Onsager's bound for 32 ions in a quartic trap

32 classical point ions move in three dimensions, each of charge q = 1. A pair at distance r has the energy qq′/r, and the trap gives each particle ρ⁴/4 + 4ρ²/2, where ρ is its distance from the centre. Enclose the lowest energy E₀.

Bounds are rounded outwards (lower ones down, upper ones up). Gaps come from the printed bounds.

Onsager's idea is to smear each charge over a ball of radius a. By Newton's theorem that can only lower the repulsions, and it adds the self-energy 3q²/(5a). The result is a charged fluid, whose energy is convex in its density, so it can't lie below the fluid's equilibrium.

Averaging over the ball takes ρ² to ρ² + (3/5)a² and ρ⁴ to ρ⁴ + 2a²ρ² + (3/7)a⁴. With a = 0.53 (the best in a scan by steps of 0.01), a ball in the well W = ρ⁴/4 + 3.7191ρ²/2 thus has the true trap energy plus 0.32186. In equilibrium Gauss's law puts the charge y = ρ²W′ = ρ⁵ + 3.7191ρ³ within ρ, so the fluid runs from ρ = 0 to R = 1.6936, where y = 32. Its energy ∫ (y/ρ + W) dy is the rise of 0.694444ρ⁹ + 5.97713ρ⁷ + 12.4485ρ⁵ between them, which is 491.936 with the unrounded edges and coefficients. Correcting 32 trap energies, and removing 32 self-energies of 1.1321, gives E₀ ≥ 445.40. These other radii do worse:
a | coefficient of ρ²/2 | outer edge | self-energy | lower bound
0.23 | 3.9471 | 1.679 | 2.6087 | 413.1
0.33 | 3.8911 | 1.682 | 1.8182 | 434.7
0.43 | 3.8151 | 1.687 | 1.3953 | 443.2
0.63 | 3.6031 | 1.701 | 0.9524 | 443.7
0.73 | 3.4671 | 1.711 | 0.8219 | 439.3
0.93 | 3.1351 | 1.734 | 0.6452 | 424.7
In every row, the inner edge is 0.

The best of 300 numerical descents gives 445.40 ≤ E₀ ≤ 446.91. Its particles lie at these ρ:
fluid | crystal | 2a | median distance to the nearest particle
0.00–1.69 | 2 at 0.41, 30 at 1.33–1.36 | 1.06 | 0.85

Overlapping balls account for 10.7% of the gap (uncertified, from unrounded values): 85 pairs within 1.06, the closest at 0.82. The rest is the smeared crystal's energy above the fluid's. Relative to the correlation energy, 53.29, by which the crystal undercuts the 500.20 of a fluid in the true trap, the gap is 2.8%.